Quantum Max Cut on a graph with 7 vertices and 15 edges

On 7 qubits, hᵢⱼ = (1 − SWAPᵢⱼ)/2 projects on a singlet. Bound the top eigenvalue λ of Σ hᵢⱼ over the 15 edges 1–2, 1–7, 2–3, 2–4, 2–5, 2–7, 3–4, 3–5, 3–7, 4–5, 4–6, 4–7, 5–6, 5–7, 6–7.

Bounds are rounded outwards (lower ones down, upper ones up). Percentages come from the printed bounds, and the share of λ that the matching achieves is rounded down.

Any state's score bounds λ from below. A maximum cut, {1,4,5,7} | {2,3,6}, misses 1–7, 2–3, 4–5, 4–7, 5–7, and scores 10/2 as a product state. Singlets on the matching 2–5, 3–7, 4–6 leave 1/4 on the other edges, and score 3 + 12/4 = 6.

From above, a star of d edges has Σh ≤ (d+1)/2, so the positive parts of 2⟨h⟩ − 1 form a fractional matching. Its dual, yᵢ + yⱼ ≥ 1 with y = 1/2 on every vertex, gives λ ≤ (15 + 3.5)/2 = 9.25.

Squares of Hermitian operators are nonnegative, and expand by h² = h and {hᵢⱼ, hᵢₖ} = (hᵢⱼ + hᵢₖ − hⱼₖ)/2. Images are under (4 5).
  (7 − 3(h₁₂ + h₂₃ + h₂₄ + h₂₅) − h₂₇)² = 49 − 18(h₁₂ + h₂₃ + h₂₄ + h₂₅) − 7h₂₇ − 4.5(h₁₃ + h₁₄ + h₁₅ + h₃₄ + h₃₅ + h₄₅) − 1.5(h₁₇ + h₃₇ + h₄₇ + h₅₇), weight 14
  (2 − (h₂₃ + h₃₄ + h₃₅ + h₃₇))² = 4 − 1.5(h₂₃ + h₃₄ + h₃₅ + h₃₇) − 0.5(h₂₄ + h₂₅ + h₂₇ + h₄₅ + h₄₇ + h₅₇), weight 98
  (9 − 4(h₂₄ + h₄₆ + h₄₇) − 5(h₃₄ + h₄₅))² = 81 − 20(h₂₄ + h₄₆ + h₄₇) − 22.5(h₃₄ + h₄₅) − 10(h₂₃ + h₂₅ + h₃₆ + h₃₇ + h₅₆ + h₅₇) − 8(h₂₆ + h₂₇ + h₆₇) − 12.5h₃₅, weight 10, 2 images
  (7 − 4(h₄₆ + h₅₆) − 3h₆₇)² = 49 − 26(h₄₆ + h₅₆) − 21h₆₇ − 8h₄₅ − 6(h₄₇ + h₅₇), weight 10
  (7 − 3(h₁₇ + h₃₇ + h₆₇) − 2(h₄₇ + h₅₇))² = 49 − 18(h₁₇ + h₃₇ + h₆₇) − 13(h₄₇ + h₅₇) − 4.5(h₁₃ + h₁₆ + h₃₆) − 3(h₁₄ + h₁₅ + h₃₄ + h₃₅ + h₄₆ + h₅₆) − 2h₄₅, weight 13
  (3 − 2(h₁₂ + h₁₇ + h₂₇))² = 9 − 6(h₁₂ + h₁₇ + h₂₇), weight 57
The weighted sum is ≥ 0, with constant 14×49 + 98×4 + 2×10×81 + 10×49 + 13×49 + 57×9 = 4338. Dropping non-edges, each coefficient of −h should reach 599:
  1–2: 14×18 + 57×6 = 594, short by 5
  1–7: 14×1.5 + 13×18 + 57×6 = 597, short by 2
  2–3: 14×18 + 98×1.5 + 2×10×10 = 599
  2–4, 2–5: 14×18 + 98×0.5 + 10×20 + 10×10 = 601
  2–7: 14×7 + 98×0.5 + 2×10×8 + 57×6 = 649
  3–4, 3–5: 14×4.5 + 98×1.5 + 10×22.5 + 10×12.5 + 13×3 = 599
  3–7: 14×1.5 + 98×1.5 + 2×10×10 + 13×18 = 602
  4–5: 14×4.5 + 98×0.5 + 2×10×22.5 + 10×8 + 13×2 = 668
  4–6, 5–6: 10×20 + 10×10 + 10×26 + 13×3 = 599
  4–7, 5–7: 14×1.5 + 98×0.5 + 10×20 + 10×10 + 10×6 + 13×13 = 599
  6–7: 2×10×8 + 10×21 + 13×18 = 604
Since h ≤ 1, λ ≤ (4338 + 7)/599 < 7.2538.

Diagonalization certifies 6.78411 ≤ λ ≤ 6.78412. Measured from the lower end, the stars are 36% off and these squares 6.9%. At level k of a hierarchy, a semidefinite program finds the best sum of squares of degree-k polynomials in Paulis or swaps:
  Pauli level 1 (16 moments): λ ≤ 8.3495, 23% off
  swap level 1 (81 moments): λ ≤ 6.9150, 1.9% off
  Pauli level 2 (81 moments): λ ≤ 6.8576, 1.1% off
  swap level 2 (141 moments, 0.5 s): λ ≤ 6.78412, <0.001% off

Uncertified ⟨h⟩ at swap level 1 (in brackets, the top eigenstate), for one edge of each symmetry class: 0.65 (0.54) on 1–2, 0.69 (0.67) on 1–7, 0.23 (0.18) on 2–3, 0.61 (0.69) on 2–4, 0.11 (0.17) on 2–7, 0.53 (0.46) on 3–4, 0.61 (0.63) on 3–7, 0.04 (0.00) on 4–5, 0.68 (0.64) on 4–6, 0.27 (0.29) on 4–7, 0.41 (0.44) on 6–7. The relaxation puts 7.742 on the 21 pairs within {1…7}, where a total spin ≥ 1/2 allows (7 − 1)(7 + 3)/8 = 7.5. That constraint alone gives 6.8115, closing 79% of the gap. Summed before rounding, the relaxation puts 4.013 on 3–4, 3–5, 3–7, 4–5, 4–6, 4–7, 5–6, 5–7, 6–7, whose top eigenvalue is ≈ 4.000. That constraint alone gains almost nothing.

Total spin 7/2 scores 0. For each lower total spin S, the top eigenvalue, and its bound from swap level 1 with ⟨hS²⟩ = S(S+1)⟨h⟩ imposed:
  S = 5/2, irrep [6,1], dimension 7 − 1 = 6: 3.5; bound 3.501
  S = 3/2, irrep [5,2], dimension 21 − 7 = 14: x/2 ≈ 5.684, where x⁴ − 37x³ + 507x² − 3047x + 6774 = 0; bound 5.685
  S = 1/2, irrep [4,3], dimension 35 − 21 = 14: 6.784; bound 6.793
Only S = 1/2 has a bound reaching λ.

By the printed squares alone, the matching achieves 6/7.2538 ≥ 82.7% of λ.